The magnetization curve of the spin-(½, 1, 1, ½) Heisenberg chain of linked squares

Each cell n ∈ ℤ has spins aₙ, bₙ, cₙ and dₙ of lengths ½, 1, 1 and ½ (ħ = 1), and

H = H₀ − h Sᶻ_total, with H₀ = Σₙ [aₙ·bₙ + aₙ·cₙ + bₙ·dₙ + cₙ·dₙ + dₙ·aₙ₊₁].

Bound M, the ground state's Sᶻ per cell, for h ≥ 0.

Bounds on energies, M and h are rounded outwards (lower ones down, upper ones up). Widths come from the printed bounds.

Let e(h) be the ground-state energy per cell. At h = 1.2, the translates of

K = a₂·b₂ + a₂·c₂ + b₂·d₂ + c₂·d₂ + 0.5 d₁·a₂ + 0.5 d₂·a₃ − 1.5 aᶻ₂ + 0.3 aᶻ₃ − 1.2 bᶻ₂ − 1.2 cᶻ₂ + 0.25 dᶻ₁ − 1.45 dᶻ₂

add up to H. The lowest sectors of K begin at −3.384 for total Sᶻ = −1 (30 states), −4.31104 for 0 (36), −4.261 for 1 (30) and −4.071 for 2 (17). So e(1.2) ≥ −4.312.

Below, L ≤ e comes in the same way from clusters of up to nine spins, with optimized weights. These are separate certificates, which are not printed, and L(1.2) = −4.219 improves on the bound from K. A matrix-product state with ⟨H₀⟩ ≤ ε and magnetization m (both rounded safely) gives e ≤ U = ε − hm, rounded up. Reversing all spins shows that M ≥ 0 for h > 0. A ground state at h is a trial state at h′, so (h′ − h)M ≤ U(h) − L(h′), and the best h′ on each side gives the last column. A cluster certificate proves M = 3 for h > 3.733.

h | ε | m | U | L | proved M
0 | −3.1442 | 0 | −3.1442 | −3.172 | within ±0.57
0.3 | −3.0008 | 1 | −3.3008 | −3.313 | 0.42 to 1.02
0.6 | −3.0008 | 1 | −3.6008 | −3.6075 | 0.959 to 1.030
0.9 | −3.0008 | 1 | −3.9008 | −3.9096 | 0.979 to 1.061
1.2 | −3.0008 | 1 | −4.2008 | −4.219 | 0.98 to 1.23
1.5 | −2.5963 | 1.2869 | −4.5266 | −4.569 | 1.02 to 1.58
1.8 | −2.1902 | 1.535 | −4.9532 | −4.998 | 1.28 to 1.79
2.1 | −1.8472 | 1.7113 | −5.4409 | −5.498 | 1.47 to 1.94
2.4 | −1.4737 | 1.8771 | −5.9787 | −6.026 | 1.63 to 2.07
2.7 | −1.1698 | 2 | −6.5698 | −6.599 | 1.81 to 2.17
3 | −0.8106 | 2.1223 | −7.1775 | −7.218 | 1.92 to 2.32
3.3 | −0.1527 | 2.331 | −7.845 | −7.872 | 2.09 to 2.54
3.6 | 0.852 | 2.621 | −8.5836 | −8.606 | 2.37 to 2.89
3.9 | 2.25 | 3 | −9.45 | −9.45 | 3

The trial energy −3.0008 − h exceeds L(0.3) by at most 0.0122 and L(1.2) by at most 0.0182, so 1 − 0.0122/(h − 0.3) ≤ M ≤ 1 + 0.0182/(1.2 − h) in between. For 0.525 ≤ h ≤ 0.975, this keeps M within 0.94 to 1.09, where 1 is 1/3 of saturation. The trial state at h = 0.3 has, averaged over n, ⟨aᶻₙ⟩ = −0.181, ⟨bᶻₙ⟩ = 0.681, ⟨cᶻₙ⟩ = 0.681, ⟨dᶻₙ⟩ = −0.181, ⟨aₙ·bₙ⟩ = −0.731, ⟨aₙ·cₙ⟩ = −0.731, ⟨bₙ·dₙ⟩ = −0.731, ⟨cₙ·dₙ⟩ = −0.731 and ⟨dₙ·aₙ₊₁⟩ = −0.076.

At h = 0.9, the rows 0.3 and 1.2 give (−3.313 + 3.9008)/0.6 ≤ M ≤ (−3.9008 + 4.219)/0.3. That interval depends on the cluster (a run of sites in the order a₁, b₁, c₁, d₁, a₂, …) as follows. The row d₁…a₃ beats the −4.312 of K on the same cluster, because K has simple weights in place of the optimal ones.

best of up to three clusters of each length, by the sum of both L | L(0.3) | L(1.2) | M(0.9) | width, as a part of saturation | time
a₁…a₂ | −3.399 | −4.305 | 0.83 to 1.35 | 17% | 0.1 s
d₁…a₃ | −3.347 | −4.256 | 0.92 to 1.19 | 9.0% | 0.2 s
a₁…c₂ | −3.32 | −4.261 | 0.96 to 1.21 | 8.3% | 0.4 s
a₁…d₂ | −3.318 | −4.227 | 0.97 to 1.09 | 4.0% | 0.5 s
first table (up to 9 spins) | −3.313 | −4.219 | 0.979 to 1.061 | 2.7% | 0.9 s

The rounded table can't prove an exactly flat plateau, but it limits how wide one can be. A state of magnetization M has ⟨H₀⟩ ≥ L + hM for every row of the first table. To be a ground state it must lie at or below every trial energy, which is possible only between the fields listed here for chosen values of M.

M | ⟨H₀⟩ ≥ | lowest h | highest h
0 | −3.172 | 0 | (−3.0008 + 3.172)/1 ≤ 0.18
1 | −3.0075 | (−3.0075 + 3.1442)/1 ≥ 0.13 | (−2.5963 + 3.0075)/(1.2869 − 1) ≤ 1.44
2 | −1.199 | (−1.199 + 1.8472)/(2 − 1.7113) ≥ 2.24 | (−0.1527 + 1.199)/(2.331 − 2) ≤ 3.17